Bounds from concavity in the t–J–V model on a chain with triangles and four sites per cell at n = 7/8

Spin-½ electrons move on an infinite one-dimensional lattice with sites A, B, C and D in each cell, and the operators c are projected so that no site is doubly occupied. Each cell's bonds, with the far end's cell offset in brackets, are of three types:
  α: A–B
  β: A–D, B–D, D–A(1), D–B(1)
  γ: C–D
Coordination numbers are 3 for A and B, 1 for C, and 5 for D.

  H = Σ_bonds [−t T_ij + V n_i n_j + J(S_i·S_j − (1/4) n_i n_j)],

with T_ij = Σ_σ (c†_iσ c_jσ + h.c.), n_i = n_i↑ + n_i↓ and S_i the spin at i. Here t = 1, V = 3 and J = 2. There are n = 7/8 electrons per site, or 7/2 per cell, and e is the ground-state energy per site. What do energy bounds at other values of V prove about w = ⟨∂H/∂V⟩ per site, in any ground state at V = 3?

Bounds on e and w are rounded outwards (lower ones down, upper ones up). Gaps come from the printed numbers.

Here w = 0.25⟨n_i n_j on α bonds⟩ + ⟨n_i n_j on β bonds⟩ + 0.25⟨n_i n_j on γ bonds⟩, averaged over equivalent terms. The ground state at V = 3 is a trial state at any other V, so e(V) ≤ e(3) + (V − 3)w. A lower bound at a larger V therefore limits w from below, and one at a smaller V from above.

Lower bounds come from Anderson's argument. In a symmetry-averaged state equivalent terms have equal means, so one cell of H − μ Σ n_i has the same mean as any cluster operator h with the same total coefficient for each type of term. That mean is at least the lowest level of h over all particle numbers. The equivalent sites are A ~ B. The coefficients are optimized on the sites C0 D0 A1 B1 D1, and then on C0 D0 A1 B1 C1 D1 A2 B2 C2 D2, there with T_ij and S_i·S_j allowed on further pairs, in 3 s a point. Sites are named by position, so B1 is site B of cell 1. Upper bounds are from matrix-product states of bond dimension up to 56. The gap between the two is given relative to the energy that the upper bound gains over uncorrelated sites, filled at random.

At V = 3, with sites numbered from 1 as listed, the coefficients on five sites, at μ = 11.24, round to
  h = −T_34 − 1.67(T_23 + T_24)/2 − 2.33(T_35 + T_45)/2 − T_12 + 2 S_3·S_4 + 6.78(S_2·S_3 + S_2·S_4)/2 + 1.22(S_3·S_5 + S_4·S_5)/2 + 2 S_1·S_2 + 2.5 n_3 n_4 + 4.8(n_2 n_3 + n_2 n_4)/2 + 5.2(n_3 n_5 + n_4 n_5)/2 + 2.5 n_1 n_2 − 22.48(n_3 + n_4)/2 − 11.24 n_1 − 5.82 n_2 − 5.42 n_5.
With 0, 1, 2, … electrons the lowest levels are about 0.00, −12.83, −24.22, −33.47, −33.738, −33.741. The proved minimum gives e ≥ [−33.7408 + 11.24 × 3.5]/4 = 1.3998. A separate certificate, not shown, has less rounded coefficients, and its own minimum over all particle numbers gives 1.4003.

At V = 6, the coefficients on five sites, at μ = 25.54, round to
  h = −T_34 − 2.06(T_23 + T_24)/2 − 1.94(T_35 + T_45)/2 − T_12 + 2 S_3·S_4 + 6.78(S_2·S_3 + S_2·S_4)/2 + 1.22(S_3·S_5 + S_4·S_5)/2 + 2 S_1·S_2 + 5.5 n_3 n_4 + 10.09(n_2 n_3 + n_2 n_4)/2 + 11.91(n_3 n_5 + n_4 n_5)/2 + 5.5 n_1 n_2 − 51.08(n_3 + n_4)/2 − 25.54 n_1 − 13.62 n_2 − 11.92 n_5.
The levels are about 0.00, −26.84, −52.40, −72.938, −72.934, −72.941. The proved minimum gives e ≥ [−72.9408 + 25.54 × 3.5]/4 = 4.1123. A separate certificate with less rounded coefficients gives 4.1125.

The table's other lower bounds, including all those on 10 sites, come from separate certificates that are not shown. Unless stated otherwise, what follows uses the better lower bound in each row.
V | lower bound, 5 sites | lower bound, 10 sites | upper bound | uncorrelated sites | gap
0 | −1.6826 | −1.5186 | – | – | –
0.75 | −0.8770 | −0.7225 | – | – | –
1.5 | −0.0915 | 0.0438 | 0.0561 | 1.1484 | 1.1%
2.25 | 0.6682 | 0.7770 | – | – | –
3 | 1.4003 | 1.4827 | 1.4908 | 2.8711 | 0.59%
4.5 | 2.7834 | 2.8483 | – | – | –
6 | 4.1125 | 4.1866 | 4.1899 | 6.3164 | 0.16%
9 | 6.7524 | 6.8353 | – | – | –
12 | 9.3842 | 9.4712 | – | – | –

The chords from V = 3 are:
  to 0: w ≤ (1.4908 + 1.5186)/3 ≤ 1.004
  to 0.75: w ≤ (1.4908 + 0.7225)/2.25 ≤ 0.984
  to 1.5: w ≤ (1.4908 − 0.0438)/1.5 ≤ 0.965
  to 2.25: w ≤ (1.4908 − 0.7770)/0.75 ≤ 0.952
  to 4.5: w ≥ (2.8483 − 1.4908)/1.5 ≥ 0.905
  to 6: w ≥ (4.1866 − 1.4908)/3 ≥ 0.898
  to 9: w ≥ (6.8353 − 1.4908)/6 ≥ 0.890
  to 12: w ≥ (9.4712 − 1.4908)/9 ≥ 0.886
So 0.905 ≤ w ≤ 0.952, from V = 4.5 and 2.25. The trial state has 0.925 (uncertified). With five sites the range is 0.877 to 1.053.

At V = 1.5 the best chords go to 2.25 and 0.75: w ≥ (0.7770 − 0.0561)/0.75 ≥ 0.961 and w ≤ (0.0561 + 0.7225)/0.75 ≤ 1.039, against 0.997 in the trial state.
At V = 6 the best chords go to 9 and 4.5: w ≥ (6.8353 − 4.1899)/3 ≥ 0.881 and w ≤ (4.1899 − 2.8483)/1.5 ≤ 0.895, against 0.887 in the trial state.
Thus w falls by at least 0.066 from V = 1.5 to 6. Concavity also fills in the table: e(3.75) is at least the average of 1.4827 and 2.8483, so at least 2.1655, and at most 1.4908 + 0.75 × (0.952) ≤ 2.2048.